Density-matrix bounds for HSeF as the Se–F bond stretches, (10e, 7o)

The model geometry is Cs, with these bond lengths in Å: Se–F 1.77; Se–H 1.48. Angle: H–Se–F 95°. From there Se–F is set to r = 1.77, 2.1, 2.6, 3 and 3.5 Å, the pieces moving rigidly. At each point H is the Coulomb Hamiltonian of 10 electrons in the 7 natural orbitals of a ¹A′ CASSCF/def2-SVP solution, with 17 inner orbitals (13 a′, 4 a″) kept full. This finite model is defined by its integrals in double precision, and its lower bounds say nothing about the continuum.

Orbitals at 1.77 Å (Cs labels; main atomic weights):
1 (a″): F 2pπ
2 (a″): Se 4pπ
3 (a′): on Se; Se 4s 84%
4 (a′): σ(Se–H); Se 4p 56%, H 1s 40%
5 (a′): σ(Se–F); F 2p 71%, Se 4p 24%
6 (a′): σ*(Se–F); Se 4p 58%, F 2p 21%, non-valence 11%
7 (a′): σ*(Se–H); H 1s 49%, Se 4p 42%

E(r) is H's lowest singlet eigenvalue, in millihartree (mEh) from −2499.440 hartree. The correlation energy will mean its depth below the restricted Hartree–Fock solution of H that is reached from Φ, the closed-shell determinant of these orbitals with most weight in that state. How do the lower bounds hold up along this path, and do MP2 or coupled cluster fall below them?

Energy bounds are rounded outwards (lower ones down, upper ones up), and MP2, CCSD and CCSD(T) energies towards E. The bounds' gaps, and the percentages that follow, come from the printed numbers.

⟨H⟩ is linear in the one- and two-electron density matrices (the moments), so its minimum under conditions that every state obeys is a lower bound, here certified in interval arithmetic. The minimizing moments are called the optimum. With annihilators a, occupations n = a†a and their total N, ⟨B†B⟩ ≥ 0 for any linear combination B of monomials aa (D), a†a† (Q) or a†a (G). For aaa (T1) or a†aa (T2), the three-electron terms cancel in ⟨B†B + BB†⟩ ≥ 0. The moments are spin-invariant, and obey the sum rules ⟨X(N − 10)⟩ = ⟨XS_z⟩ = 0 for X = 1 or a†a.

Full CI gives the trial state Ψ (¹A′), which is numerically exact, so the gaps below are the lower bounds' own slack.
r | natural occupations | weight of Φ | correlation energy | E ≤
1.77 Å | 2.00 2.00 2.00 1.97 1.96 0.04 0.03 | 0.96 | 47.8 | −48.203
2.1 Å | 2.00 2.00 2.00 1.97 1.88 0.12 0.03 | 0.92 | 70.6 | −26.103
2.6 Å | 2.00 2.00 2.00 1.97 1.58 0.42 0.03 | 0.78 | 130 | 14.591
3 Å | 2.00 2.00 2.00 1.97 1.33 0.67 0.03 | 0.65 | 182 | 27.177
3.5 Å | 2.00 2.00 2.00 1.97 1.15 0.86 0.03 | 0.56 | 231 | 31.488

Lower bounds, with each gap as a share of the correlation energy:
r | DQ | DQG | DQG+T1 | DQG+T1+T2
1.77 Å | −66.53 (38%) | −49.404 (2.5%) | −48.914 (1.5%) | −48.208 (0.010%)
2.1 Å | −45.86 (28%) | −27.903 (2.5%) | −27.178 (1.5%) | −26.113 (0.014%)
2.6 Å | −33.6 (37%) | 12.57 (1.6%) | 13.353 (0.95%) | 14.579 (0.0092%)
3 Å | −56.5 (46%) | 25.390 (0.98%) | 26.157 (0.56%) | 27.168 (0.0049%)
3.5 Å | −65.5 (42%) | 29.960 (0.66%) | 30.688 (0.35%) | 31.483 (0.0022%)
mean seconds | 0.05 | 0.1 | 0.2 | 1.5

Next is the DQG optimum, uncertified. An eigenvalue is the least value of a condition's mean square over B with coefficients of norm 1 (– if above −10⁻⁵).
r | DQG gap | largest difference from Ψ's occupations | T1 eigenvalue | T2 eigenvalue | gap closed by T1
1.77 Å | 1.201 | 0.0013 | −0.00090 | −0.0022 | 41%
2.1 Å | 1.800 | 0.0031 | −0.0023 | −0.0045 | 40%
2.6 Å | 2.021 | 0.0044 | −0.0040 | −0.0077 | 39%
3 Å | 1.787 | 0.0084 | −0.0043 | −0.0081 | 43%
3.5 Å | 1.528 | 0.0080 | −0.0050 | −0.0092 | 48%

At 1.77 Å, Ψ has the leading weights |2222200⟩ 0.965, |2222020⟩ 0.018, |2220202⟩ 0.013 (digits are occupations of that point's natural orbitals, in order). The DQG optimum violates T2, for example on orbitals 4 [σ(Se–H)], 6 [σ*(Se–F)] and 7 [σ*(Se–H)]. Take B₁ = a†₆↓a₇↑a₄↓ and B₂ = a†₆↓a₆↑a₄↓ (braces are anticommutators).
rounded mean of | Ψ | DQG
{B₁†, B₁} = n₄↓(1−n₆↓)n₇↑ + (1−n₄↓)n₆↓(1−n₇↑) = n₆↓ − n₄↓n₆↓ + n₄↓n₇↑ − n₆↓n₇↑ | 0.00125 | 0.00086
{B₂†, B₂} = n₄↓n₆↑(1−n₆↓) + (1−n₄↓)(1−n₆↑)n₆↓ | 0.00034 | 0.00054
{B₁†, B₂} = [n₄↓(1−n₆↓) − (1−n₄↓)n₆↓]a†₇↑a₆↑ = (n₄↓ − n₆↓)a†₇↑a₆↑ | 0.00035 | 0.00097
In the last column the cross term's size exceeds the Cauchy–Schwarz limit √(0.00086×0.00054) = 0.00068. For B = B₁ − B₂, ⟨B†B + BB†⟩ = 0.00086 + 0.00054 − 2×0.00097 = −0.00054, against 0.00089 in Ψ. Alone, this 2×2 block gives E ≥ −49.395, closing 0.7% of the gap.

That optimum also violates T1, for example on orbitals 4 [σ(Se–H)], 5 [σ(Se–F)], 6 [σ*(Se–F)] and 7 [σ*(Se–H)]. Take B₁ = a₆↑a₄↓a₄↑, B₂ = a₇↑a₅↓a₄↑, B₃ = a₆↑a₅↑a₄↓ and B₄ = a₇↑a₅↑a₄↓, with {B₂†, B₃} = 0.
rounded mean of | Ψ | DQG
{B₁†, B₁} = n₄↑n₄↓n₆↑ + (1−n₄↑)(1−n₄↓)(1−n₆↑) = 1 − n₄↑ − n₄↓ − n₆↑ + n₄↑n₄↓ + n₄↑n₆↑ + n₄↓n₆↑ | 0.03272 | 0.03031
{B₂†, B₂} = n₄↑n₅↓n₇↑ + (1−n₄↑)(1−n₅↓)(1−n₇↑) | 0.00130 | 0.00138
{B₃†, B₃} = n₄↓n₅↑n₆↑ + (1−n₄↓)(1−n₅↑)(1−n₆↑) | 0.00150 | 0.00132
{B₄†, B₄} = n₄↓n₅↑n₇↑ + (1−n₄↓)(1−n₅↑)(1−n₇↑) | 0.00137 | 0.00130
{B₁†, B₂} = [n₄↑ + (1−n₄↑)]a†₄↓a†₆↑a₇↑a₅↓ = a†₄↓a†₆↑a₇↑a₅↓ | 0.00111 | 0.00399
{B₁†, B₃} = −[n₄↓n₆↑ − (1−n₄↓)(1−n₆↑)]a†₄↑a₅↑ = (1 − n₄↓ − n₆↑)a†₄↑a₅↑ | 0.00370 | 0.00350
{B₁†, B₄} = −[n₄↓ + (1−n₄↓)]a†₄↑a†₆↑a₇↑a₅↑ = −a†₄↑a†₆↑a₇↑a₅↑ | −0.00124 | −0.00323
{B₂†, B₄} = [n₇↑ + (1−n₇↑)]a†₄↑a†₅↓a₅↑a₄↓ = a†₄↑a†₅↓a₅↑a₄↓ | −0.00048 | −0.00045
{B₃†, B₄} = [n₄↓n₅↑ − (1−n₄↓)(1−n₅↑)]a†₆↑a₇↑ = −(1 − n₄↓ − n₅↑)a†₆↑a₇↑ | 0.00029 | 0.00059
For B = B₁ − 2B₂ − 4B₃ + 4B₄, the last column gives ⟨B†B + BB†⟩ = 0.03031 + 4×0.00138 + 16×0.00132 + 16×0.00130 − 4×0.00399 − 8×0.00350 − 8×0.00323 + 16×0.00045 − 32×0.00059 = −0.00373, against 0.03828 in Ψ. Alone, this 4×4 block gives E ≥ −49.402, closing 0.2% of the gap.

At 2.6 Å, where the DQG gap is largest in mEh, Ψ has the leading weights |2222200⟩ 0.776, |2222020⟩ 0.206, |2220202⟩ 0.012. The DQG optimum violates T1, for example on orbitals 4 [σ(Se–H)], 5 [σ(Se–F)], 6 [σ*(Se–F)] and 7 [σ*(Se–H)]. Take B₁ = a₇↓a₇↑a₅↑, B₂ = a₇↑a₆↓a₄↑ and B₃ = a₇↓a₆↑a₄↑.
rounded mean of | Ψ | DQG
{B₁†, B₁} = n₅↑n₇↑n₇↓ + (1−n₅↑)(1−n₇↑)(1−n₇↓) = 1 − n₅↑ − n₇↑ − n₇↓ + n₅↑n₇↑ + n₅↑n₇↓ + n₇↑n₇↓ | 0.2178 | 0.2161
{B₂†, B₂} = n₄↑n₆↓n₇↑ + (1−n₄↑)(1−n₆↓)(1−n₇↑) | 0.0010 | 0.0015
{B₃†, B₃} = n₄↑n₆↑n₇↓ + (1−n₄↑)(1−n₆↑)(1−n₇↓) | 0.0009 | 0.0006
{B₁†, B₂} = −[n₇↑ + (1−n₇↑)]a†₅↑a†₇↓a₆↓a₄↑ = −a†₅↑a†₇↓a₆↓a₄↑ | 0.0074 | 0.0159
{B₁†, B₃} = [n₇↓ + (1−n₇↓)]a†₅↑a†₇↑a₆↑a₄↑ = a†₅↑a†₇↑a₆↑a₄↑ | −0.0062 | −0.0134
{B₂†, B₃} = [n₄↑ + (1−n₄↑)]a†₆↓a†₇↑a₇↓a₆↑ = a†₆↓a†₇↑a₇↓a₆↑ | −0.0008 | −0.0001
For B = B₁ − 5B₂ + 7B₃, the last column gives ⟨B†B + BB†⟩ = 0.2161 + 25×0.0015 + 49×0.0006 − 10×0.0159 − 14×0.0134 + 70×0.0001 = −0.0566, against 0.1821 in Ψ. Alone, this 3×3 block gains next to nothing.

That optimum also violates T2, for example on orbitals 4 [σ(Se–H)], 6 [σ*(Se–F)] and 7 [σ*(Se–H)]. Take B₁ = a†₆↓a₇↑a₄↑ and B₂ = a†₄↓a₆↑a₄↑.
rounded mean of | Ψ | DQG
{B₁†, B₁} = n₄↑(1−n₆↓)n₇↑ + (1−n₄↑)n₆↓(1−n₇↑) = n₆↓ − n₄↑n₆↓ + n₄↑n₇↑ − n₆↓n₇↑ | 0.0006 | 0.0001
{B₂†, B₂} = n₄↑(1−n₄↓)n₆↑ + (1−n₄↑)n₄↓(1−n₆↑) | 0.0003 | −0.0001
{B₁†, B₂} = [n₄↑ + (1−n₄↑)]a†₄↓a†₇↑a₆↓a₆↑ = a†₄↓a†₇↑a₆↓a₆↑ | 0.0000 | −0.0015
The last column's −0.0001 for B₂ is already impossible, and the cross term makes it worse. For B = B₁ + B₂, ⟨B†B + BB†⟩ = 0.0001 − 0.0001 − 2×0.0015 = −0.0030, against 0.0009 in Ψ. Alone, this 2×2 block gains next to nothing.

At 3.5 Å, Ψ has the leading weights |2222200⟩ 0.561, |2222020⟩ 0.419, |2220202⟩ 0.0084. The DQG optimum violates T2, for example on orbitals 5 [σ(Se–F)], 6 [σ*(Se–F)] and 7 [σ*(Se–H)]. Take B₁ = a†₇↓a₇↑a₅↑ and B₂ = a†₇↓a₇↑a₆↑.
rounded mean of | Ψ | DQG
{B₁†, B₁} = n₅↑n₇↑(1−n₇↓) + (1−n₅↑)(1−n₇↑)n₇↓ = n₇↓ + n₅↑n₇↑ − n₅↑n₇↓ − n₇↑n₇↓ | 0.0004 | −0.0001
{B₂†, B₂} = n₆↑n₇↑(1−n₇↓) + (1−n₆↑)(1−n₇↑)n₇↓ | 0.0003 | −0.0002
{B₁†, B₂} = [n₇↑(1−n₇↓) − (1−n₇↑)n₇↓]a†₅↑a₆↑ = (n₇↑ − n₇↓)a†₅↑a₆↑ | 0.0000 | −0.0013
The last column's −0.0002 for B₂ is already impossible, and the cross term makes it worse. For B = B₁ + B₂, ⟨B†B + BB†⟩ = −0.0001 − 0.0002 − 2×0.0013 = −0.0029, against 0.0007 in Ψ. Alone, this 2×2 block, the better of two tried, gives E ≥ 29.980, closing 1.3% of the gap.

MP2, CCSD (iterated from the CISD amplitudes) and CCSD(T) are floating-point values for the same H, on the restricted Hartree–Fock solution that Φ relaxes to. A value below a lower bound is marked with the first rung that shows it. Unmarked values lie above E.
r | HOMO–LUMO gap (hartree) | MP2 | CCSD | CCSD(T)
1.77 Å | 0.70 | −32.4 | −48.144 | −48.190
2.1 Å | 0.51 | 0.5 | −25.987 | −26.083
2.6 Å | 0.37 | 69.6 | 14.728 | 14.509 < DQG+T1+T2
3 Å | 0.28 | 98.3 | 27.243 | 26.90 < DQG+T1+T2
3.5 Å | 0.20 | 96.3 | 31.463 < DQG+T1+T2 | 30.99 < DQG+T1+T2
CCSD(T) is below this H's exact energy at 2.6 Å, 3 Å and 3.5 Å, at 3.5 Å by at least 31.483 − 30.99 = 0.493 mEh (0.21% of the correlation energy). CCSD is below this H's exact energy at 3.5 Å, by at least 31.483 − 31.463 = 0.02 mEh (0.0087% of the correlation energy).

One point's lower bound and another's upper bound enclose E(3.5 Å) − E(1.77 Å), which the trial energies put at 79.691.
conditions | at least | at most | width over that
DQG | 29.960 − (−48.203) = 78.163 | 31.488 − (−49.404) = 80.892 | 3.4%
DQG+T1 | 30.688 − (−48.203) = 78.891 | 31.488 − (−48.914) = 80.402 | 1.9%
DQG+T1+T2 | 31.483 − (−48.203) = 79.686 | 31.488 − (−48.208) = 79.696 | 0.013%
DQG proves that 1.77 Å is the lowest of these points in this orbital space, whereas DQ cannot rule out 3 Å or 3.5 Å.